Relaxation rate of a birth–death process with stimulated and spontaneous emission

A count n = 0, 1, 2, … rises by one at rate b(n) = 0.25n(n − 1) + 2(n + 1) (pairwise autocatalysis + stimulated and spontaneous emission) and falls by one at rate d(n) = n(n + 1) + 4 min(n, 1) (recombination with an excess partner + service). Bound the generator's gap Δ, with no cut-off on n.

Bounds are rounded outwards (lower ones down, upper ones up), and the constant B in Hardy's inequality is rounded up. Percentages come from the printed bounds.

For any observable f, the differences f(n+1) − f(n) decay under a tridiagonal matrix whose row n is −d(n), a(n) = b(n) + d(n+1), −b(n+1). Constants drop out, so its lowest level is Δ. A positive trial vector with successive ratios v(n) gives Chen's Barta-type bound Δ ≥ inf κ(n), κ = a(n) − d(n)/v(n−1) − b(n+1)v(n).
With v = 1, κ = 1.5n for n ≥ 1, and runs 4, 1.5, 3, 4.5, 6, 7.5, …. Its least value is at n = 1, so Δ ≥ 3/2.

From π(n+1)/π(n) = b(n)/d(n+1), the equilibrium π runs 0.643, 0.214, 0.086, 0.035, 0.014, 0.0053, …, with median 0. Hardy's inequality gives Δ ≥ 1/(4B), where B is the largest product of a tail's probability and the resistance Σ1/(πb) between it and the median. From the unrounded π, the largest is 0.357 × 0.778 for n ≥ 1. So Δ ≥ 1/(4 × 0.278) ≥ 0.899.

To force κ ≥ x, take p(n) = b(n+1)v(n) from the pivots p(n) = a(n) − x − b(n)d(n)/p(n−1):
n | b | d | a | p at x = 3.28, rounded down | at 3.29, up
0 | 2 | 0 | 8 | 4.72 | 4.71
1 | 4 | 6 | 14 | 5.635 | 5.615
2 | 6.5 | 10 | 22.5 | 7.684 | 7.634
3 | 9.5 | 16 | 33.5 | 10.43 | 10.3
4 | 13 | 24 | 47 | 13.8 | 13.42
5 | 17 | 34 | 63 | 17.83 | 16.64
6 | 21.5 | 46 | 81.5 | 22.75 | 18.78
7 | 26.5 | 60 | 102.5 | 29.32 | 14.55
8 | 32 | 76 | 126 | 39.77 | −44.43
9 | 38 | 94 | 152 | – | –
As p(8) ≥ b(9), continue with v = 1. Then κ(9 + j) − 3.28 ≥ 1.5j + 10.22 ≥ 0, so Δ ≥ 3.28. The pivot −44.43 shows that a finite block has a level at or below 3.29, so Δ ≤ 3.29.

The same two tests, with x optimized:
pivots kept | tail v | Δ ≥ | Δ ≤ | width over the best upper bound | seconds
2 | 1 | 2.84 | 5.26 | 74% | 0.03
4 | 1 | 3.06 | 3.70 | 19% | 0.03
6 | 1 | 3.247 | 3.360 | 3.4% | 0.03
8 | 1 | 3.2787 | 3.295 | 0.50% | 0.03
10 | 1 | 3.28242 | 3.2844 | 0.060% | 0.03
12 | 1 | 3.28280 | 3.28302 | 0.0067% | 0.03
14 | 1 | 3.28283 | 3.28287 | 0.0012% | 0.03

So 3.28283 ≤ Δ ≤ 3.28287, a width of 0.0012% of the upper bound. Hardy reaches 27% of that bound, and v = 1 reaches 46%. The test function n has ⟨b⟩/Var n ≈ 3.374/1.004, about 1.02 times that bound (uncertified).